Moment bounds for a dimer of edge-sharing t₂g ions with five electrons

The cluster has six orbitals and five electrons, with model parameters in eV:
- ions A and B: orbitals xz, yz and xy at ε = 0, with xy raised by 0.3; U = 4, J = 0.8
Each atom has Σ εᵢnᵢ + U Σ nᵢ↑nᵢ↓, plus Kanamori's (U − 5J/2)nᵢnⱼ − 2J Sᵢ·Sⱼ + J(c†ᵢ↑c†ᵢ↓cⱼ↓cⱼ↑ + h.c.) for each pair of its orbitals. The hopping −t Σσ (c†ᵢσ cⱼσ + h.c.) has t = 0.8 for A(xy)–B(xy); t = −0.2 for A(xz)–B(yz) and A(yz)–B(xz).

E(S) is this finite model's lowest energy with total spin S, measured from 6.7 eV, the rounded minimum without hopping. Do high-degree operators on single atoms or bilinears between atoms give the better lower bound?

Bounds are rounded outwards (lower ones down, upper ones up, after a tiny safety margin that can shift even round values). Gaps and percentages come from the printed numbers.

Writing n(s) for n electrons with spin s, the interacting atoms have these lowest energies at and near their fillings:
- A and B: 1(1/2) at 0; 2(0) at 3.2; 2(1) at 1.6; 3(1/2) at 7.446; 3(3/2) at 5.1; 4(0) at 15.370; 4(1) at 13.9

Without hopping, a lowest state has 2(1) on A and 3(3/2) on B, at 1.6 + 5.1. With it, numerical eigenvectors give E(1/2) ≤ −0.50241, E(3/2) ≤ −0.66738 and E(5/2) ≤ −0.79999. For certified lower bounds we minimize ⟨H⟩ over symmetric moments that make ⟨X†Y⟩ positive semidefinite for X and Y in one list for the whole cluster, in a state annihilated by Σnᵢ − 5, by the total Sᶻ − S and S⁺, and by operators that lead to an impossible sector. The list always has 1, c, c† and the bilinears within each atom.

One route adds the bilinears between atoms, which gives the D, Q and G conditions. The other makes each interacting atom's density matrix positive, and adds the spin-½ parts of its cubic operators c†cc and quintic ones c†c†ccc, with adjoints, in which just one orbital, a hopping one, appears an odd number of times. For example, with A's orbitals numbered in order, the commutator of c₁↑ with that atom's energy is 4n₁↓c₁↑ + 1.6n₂↑c₁↑ + 2.4n₂↓c₁↑ − 0.8S⁻₂c₁↓ + 0.8c†₁↓c₂↓c₂↑ + 1.6n₃↑c₁↑ + 2.4n₃↓c₁↑ − 0.8S⁻₃c₁↓ + 0.8c†₁↓c₃↓c₃↑. Spin dressing adds Sᶻc↑ + S⁻c↓, with an ion's spin and another atom's hopping electron.

constraints | moments for each S | seconds | E(1/2) ≥ | E(3/2) ≥ | E(5/2) ≥ | gap/|E(3/2)|
atomic density matrices | 106, 106, 106 | 0.3 | −1.901 | −1.337 | −0.80001 | 100%
those + cubic | 216, 216, 216 | 0.7 | −0.976 | −0.952 | −0.80001 | 43%
those + cubic + quintic | 1254, 1254, 1254 | 25 | −0.934 | −0.907 | −0.80001 | 36%
DQG | 96, 96, 96 | 0.5 | −0.695 | −0.7105 | −0.80001 | 6.5%
DQG + atomic density matrices | 134, 134, 134 | 0.6 | −0.5421 | −0.6725 | −0.80001 | 0.77%
both routes | 1260, 1260, 1260 | 26 | −0.5166 | −0.66767 | −0.80001 | 0.043%
both + spin dressing | 1368, 1368, 1368 | 37 | −0.5109 | −0.66759 | −0.80001 | 0.031%

For the quartet, which hopping takes down to −0.667 eV, the atomic route leaves 5.6 times the gap that DQG does. The trial states put the quartet 132.61 meV above the sextet, and the table proves at least 132.4 meV. These are some uncertified optimal moments for S = 3/2, each rounded on its own, where a hop is Σσ (c†c + h.c.).

mean of | first row | with cubic | DQG | last row | trial state, symmetrized
electrons in A(xz) | 0.872 | 0.962 | 0.956 | 1.000 | 1.000
electrons in A(xy) | 0.756 | 0.576 | 0.589 | 0.500 | 0.500
spin squared on A | 2.864 | 2.854 | 2.781 | 2.820 | 2.820
hop A(xz)–B(yz) | −0.744 | −0.305 | −0.231 | −0.172 | −0.170
hop A(xy)–B(xy) | 1.512 | 1.141 | 0.784 | 0.875 | 0.874
spin product of A and B | −0.989 | −0.979 | −0.906 | −0.945 | −0.945

Scaling every hopping changes the comparison as follows, leaving out S = 5/2 (within 1 meV throughout).

S | factor | E(S) ≤ | with cubic | gap | DQG | gap
1/2 | 0.25 | −0.0838 | −0.206 | 146% | −0.359 | 328%
1/2 | 0.5 | −0.1986 | −0.453 | 128% | −0.428 | 116%
1/2 | 2 | −1.3911 | −2.163 | 55% | −1.819 | 31%
1/2 | 4 | −4.7937 | −5.534 | 15% | −5.088 | 6.1%
3/2 | 0.25 | −0.1436 | −0.2043 | 42% | −0.355 | 147%
3/2 | 0.5 | −0.3050 | −0.445 | 46% | −0.422 | 38%
3/2 | 2 | −1.4977 | −2.046 | 37% | −1.5589 | 4.1%
3/2 | 4 | −4.2999 | −4.778 | 11% | −4.3318 | 0.74%